A band-filling lower bound for the Kondo lattice model on the breathing kagome lattice at n = 1/2

Spin-½ electrons move on an infinite two-dimensional lattice with sites A, B and C in each cell. Each site i also has a localized spin ½, labelled i′. Each cell's bonds, with the far end's cell offset in brackets, are of two types:
  α (up triangles): A–B, A–C, B–C, with t = 1
  β (down triangles): B–A(1,0), C–A(0,1), B–C(1,−1), with t = 0.8
Each site has four bonds.

  H = −Σ_bonds t T_ij + Σ_sites J_K S_i·S_i′,

with T_ij = Σ_σ (c†_iσ c_jσ + h.c.), n_i = n_i↑ + n_i↓ and S_i the spin at i. Here J_K = 1. There are n = 1/2 electrons per site, or 3/2 per cell, and e is the ground-state energy per site. How well does Pauli's principle for composite fermions bound e?

Bounds are rounded outwards (lower ones down, upper ones up). Gaps and percentages come from the printed numbers.

All sites are equivalent, so a ground state averaged over lattice symmetries and spin rotations has ⟨n_iσ⟩ = 1/4. Let F_i = (S_i′·σ)c_i, with σ the Pauli matrices, and y = S_i·S_i′. Summed over spin, c†F = 2y and F†F = (3/4)n_i − 2y. The mean anticommutators are 1 for c and 3/4 − 2⟨y⟩ for F, with no cross term, and ⟨y⟩ ≥ −3/8 makes the latter at most 3/2. For any μ and λ, H − (μ − 3λ/4)N is a quadratic form in (c, F), and each level ε of the hopping matrix gives it the block [[ε − μ, 0.25 + λ/2], [0.25 + λ/2, λ]]. Since 0 ≤ A†A ≤ {A, A†} for any sum A of these operators, the matching block of occupations lies between 0 and diag(1, 3/2). Its least energy f is the sum of the negative eigenvalues of that diagonal matrix times the form's block. They solve E² − τE + D = 0, with τ the product's trace and D its determinant. With both spins,
  e ≥ 0.5μ − 0.375λ + 2 avg f(ε),
where avg is the mean over the levels.

At wave vector k the levels solve ε³ − (4.92 + 1.6 cos k₁ + 1.6 cos k₂ + 1.6 cos(k₁ − k₂))ε + 3.024 + 2.88 cos k₁ + 2.88 cos k₂ + 2.88 cos(k₁ − k₂) = 0. Let w sum the products of t over the walks of j steps from A to each site. By j:
    1: 1 on B, C; 0.8 on B(−1,0), C(0,−1). Σw² = 3.28.
    2: 3.28 on A; 1 on B, C; 0.8 on A(−1,0), C(−1,0), B(−1,1), A(0,−1), B(0,−1), A(0,1), C(1,−1), A(1,0); 0.64 on B(−1,0), C(0,−1). Σw² = 18.6976.
    3: 5.56 on B, C; 4.736 on B(−1,0), C(0,−1); 3.024 on A; 1.44 on 10 sites; 0.8 on 6 sites; 0.64 on 6 sites. Σw² ≈ 142.86.
    4: 18.6976 on A; 10.888 on B, C; 9.088 on B(−1,0), C(0,−1); 7.84 on 4 sites; 7.2 on 4 sites; 3.904 on A(−1,1), A(1,−1); 2.88 on 4 sites; 2.304 on 4 sites; 2.24 on C(0,1), B(1,0); 1.664 on B(−2,0), C(0,−2); 1.28 on A(−1,−1), A(1,1); 0.64 on 16 sites. Σw² ≈ 1315.4.
The moment M_j = avg ε^j is (−1)^j w at the start, and M_2j = Σw². These and longer walks give M_1 = 0, M_2 = 3.28, M_3 = −3.024, M_4 = 18.6976, M_5 = −36.3168, M_6 ≈ 142.86, M_7 ≈ −382.40 and M_8 ≈ 1315.4. Numbers marked ≈ are rounded from exact fractions, which the later steps use.

A site's |t| add up to 3.6, so x = ε/3.6 lies in [−1, 1], and any polynomial p(x) ≤ f there gives a bound. It suffices that p ≤ 0, p ≤ τ and p² − τp + D ≥ 0, which exact root isolation confirms. The mean of x^j is M_j/3.6^j, shown rounded where it is long.
  μ = −1.1, λ = 0: τ = ε + 1.1, D = −0.09375, p = −1.468x² + 0.903x − 0.182, and −0.55 + 2(−0.182 − 1.468 × 41/162) gives e ≥ −1.6571.
  μ = −2, λ = 0: τ = ε + 2, D = −0.09375, p = −0.784x⁴ + 0.785x³ − 0.247x² + 0.068x − 0.047, and −1 + 2(−0.047 − 0.247 × 41/162 + 0.785 × (−7/108) − 0.784 × 0.11132) gives e ≥ −1.4954.
  μ = −1.8, λ = 0: τ = ε + 1.8, D = −0.09375, p = 1.249x⁶ − 0.355x⁵ − 2.033x⁴ + 1.236x³ − 0.093x² + 0.036x − 0.058, and −0.9 + 2(−0.058 − 0.093 × 41/162 + 1.236 × (−7/108) − 2.033 × 0.11132 − 0.355 × (−0.060061) + 1.249 × 0.065631) gives e ≥ −1.4694.
For the last, with each entry rounded from its exact value:
ε | τ | D | roots | f | p
−3.6 | −1.800 | −0.094 | −1.851, 0.051 | −1.851 | −1.852
−2.7 | −0.900 | −0.094 | −0.994, 0.094 | −0.994 | −0.995
−1.8 | 0 | −0.094 | −0.306, 0.306 | −0.306 | −0.350
−0.9 | 0.900 | −0.094 | −0.094, 0.994 | −0.094 | −0.099
0 | 1.800 | −0.094 | −0.051, 1.851 | −0.051 | −0.058
0.9 | 2.700 | −0.094 | −0.034, 2.734 | −0.034 | −0.043
1.8 | 3.600 | −0.094 | −0.026, 3.626 | −0.026 | −0.027
2.7 | 4.500 | −0.094 | −0.021, 4.521 | −0.021 | −0.067
3.6 | 5.400 | −0.094 | −0.017, 5.417 | −0.017 | −0.018

Upper bounds come from trial states. Uncorrelated sites, filled at random so as to minimize just the on-site terms, have energy −0.375. A Fermi sea among frozen local spins (a net spin of 0.45 per site) gives e ≤ −1.3119. Separate strips holding 5/6 of the bonds, in matrix-product states of bond dimension 50, give e ≤ −1.2622. A gap is the distance from a lower bound to −1.3119, relative to the energy −0.375 + 1.3119 = 0.9369 gained over the uncorrelated sites.

Higher degrees use longer walks:
highest degree allowed | μ | λ | lower bound | gap | seconds
2 | −1.1 | 0 | −1.6571 | 37% | 0.2
4 | −2 | 0 | −1.4954 | 20% | 0.2
6 | −1.8 | 0 | −1.4694 | 17% | 0.2
8 | −1.8 | 0.03 | −1.4243 | 12% | 0.3
12 | −1.79 | 0.03 | −1.4208 | 12% | 0.4
16 | −1.8 | 0.03 | −1.4196 | 11% | 0.5
24 | −1.79 | 0.03 | −1.4194 | 11% | 1

Bounding the two parts of H separately gives −1.3034 for the free band (at degree 24) and −0.375 for the on-site term, or −1.6784 together, a gap of 39%. The table's last row closes 71% of that. With λ = 0, which leaves out the identity for F†F, degree 24 gives −1.4480 in place of −1.4194.

Anderson's bound instead spreads one cell of H − μN over equivalent terms of an operator h on the sites A00 B00 C00 A01, numbered from 1, and takes its lowest level over all particle numbers. Sites are named by position, so B10 is site B of cell (1,0). The best weights, at μ = −2.78, round to
  h = 0.54 T_12 − 3.54(T_13 + T_23)/2 − 2.4 T_34 + 0.2(S_1·S_1′ + S_2·S_2′)/2 + 2.15 S_3·S_3′ + 0.65 S_4·S_4′ + 1.2(n_1 + n_2)/2 + 5.36 n_3 + 1.78 n_4.
With 0, 1, 2, … electrons the lowest levels are about 0.00, −1.10, −1.300, −1.290, −1.18, 0.02, 1.83, 8.03, 16.68. The proved minimum gives e ≥ [−1.3003 − 2.78 × 1.5]/3 ≥ −1.8235. A separate certificate, not shown, has less rounded coefficients, and its own minimum over all particle numbers gives −1.8234.
Below, n varies, and new upper bounds are from mean-field states.
n | separate parts | degree 24 | cluster | upper bound
1/4 | −0.9515 | −0.8396 | −1.0082 | −0.7733
1/2 | −1.6784 | −1.4194 | −1.8234 | −1.3119
3/4 | −2.1611 | −1.7371 | −2.0813 | −1.6090
1 | −2.3153 | −1.7680 | −2.1690 | −1.5763
The cluster never beats the degree-24 bound here.

Result: −1.4194 ≤ e ≤ −1.3119, a gap of 11%. The lower bound comes from band filling at degree 24, by a separate certificate that is not shown.